Barta's bound for the Heisenberg model on a 12-site fragment of the honeycomb lattice

For 12 spins 1/2, H = Σ Sᵢ·Sⱼ over 11 bonds: 1–3, 2–3, 2–4, 4–5, 5–6, 5–8, 7–8, 8–9, 9–11, 10–11, 10–12. Bound the lowest energy E with total Sᶻ = 0, and the step from E to the lowest energy with Sᶻ = 1.

Bounds are rounded outwards (lower ones down, upper ones up) unless marked “about”. Errors and the step's range come from the printed bounds.

Rotating the sublattice {1,2,5,7,9,10} by π about z (Marshall) makes every exchange element −1/2, so E ≥ min Hψ/ψ for any ψ > 0 on the 924 configurations with 6 spins down. By Lieb–Mattis the ground state has spin (6 − 6)/2 = 0, so E is its energy. If a counts antiparallel bonds, ψ = 1 has Hψ/ψ = 2.75 − a. As a is at most 11 and averages 11×2×6×6/(12×11) = 6, −8.25 ≤ E ≤ −3.250.

Take ψ = tᵃ with t = 1.41. Exchanging an antiparallel bond's spins adds −½t^(the change in a) to the diagonal energy. The worst configuration at each a:
a | configurations | down spins of the worst | Hψ/ψ
11 | 2 | {1,2,5,7,9,10} | −2.75 − ½(2t⁻¹ + 6t⁻² + 2t⁻³ + t⁻⁴) ≥ −5.452
10 | 10 | {3,4,6,7,9,10} | −2.25 − ½(2 + 4t⁻¹ + 4t⁻²) ≥ −5.675
9 | 42 | {1,2,6,7,9,10} | −1.75 − ½(t² + 2 + 3t⁻¹ + 3t⁻²) ≥ −5.563
8 | 100 | {2,3,6,7,9,10} | −1.25 − ½(2t² + t + 1 + 2t⁻¹ + 2t⁻²) ≥ −5.656
7 | 208 | {1,4,5,7,10,11} | −0.75 − ½(2t² + 2t + 3) ≥ −5.649
6 | 216 | {2,3,6,7,10,11} | −0.25 − ½(4t² + 2t) ≥ −5.637
5 | 172 | {1,4,5,6,10,11} | 0.25 − ½(t⁴ + 2t² + 2t) ≥ −5.125
4 | 120 | {2,3,7,8,9,11} | 0.75 − ½(t⁴ + 2t² + t) ≥ −3.920
3 | 46 | {1,2,3,7,8,9} | 1.25 − ½(t⁴ + 2t²) ≥ −2.715
2 | 6 | {2,4…8} | 1.75 − ½(t³ + t²) ≥ −0.646
1 | 2 | {1…6} | 2.25 − ½(t⁴) ≥ 0.273
So E ≥ −5.675. Raising t worsens the row a = 8, and lowering it a = 10. Numerically, those values of a hold 21% and 24% of the true state's weight.

For comparison, H is the sum of the stars of 1, 2 and 3 bonds around {1,2,5,7,9,10}, with the minima −(1 + 2)/4, −(2 + 2)/4 and −(3 + 2)/4, so E ≥ −2×0.75 − 3×1 − 1.25 = −5.75.

The eigenvector certifies −5.08827 ≤ E ≤ −5.08826. Barta's and Rayleigh's bounds, each optimized, with parameters counted after symmetry and errors relative to that upper end:
  tᵃ (1 parameter): −5.665 (11%) and −4.713 (7.4%)
  a factor per bond (6 parameters): −5.341 (5.0%) and −4.933 (3.1%)
  + pairs at distance 2 (12 parameters): −5.299 (4.1%) and −4.983 (2.1%)
  + all pairs (30 parameters, 0.1 s): −5.137 (0.96%) and −5.08785 (0.0081%)
Rayleigh's best t is about 1.748, and at its unrounded value Barta's bound is about −9.2.

With 5 spins down, such functions give [−4.774, −4.655]. So by them alone the singlet–triplet gap lies between −4.774 + 5.08785 = 0.31385 and −4.655 + 5.137 = 0.482. That sector's eigenvector certifies [−4.66665, −4.66664], and the two eigenvectors narrow the difference to [0.42161, 0.42163].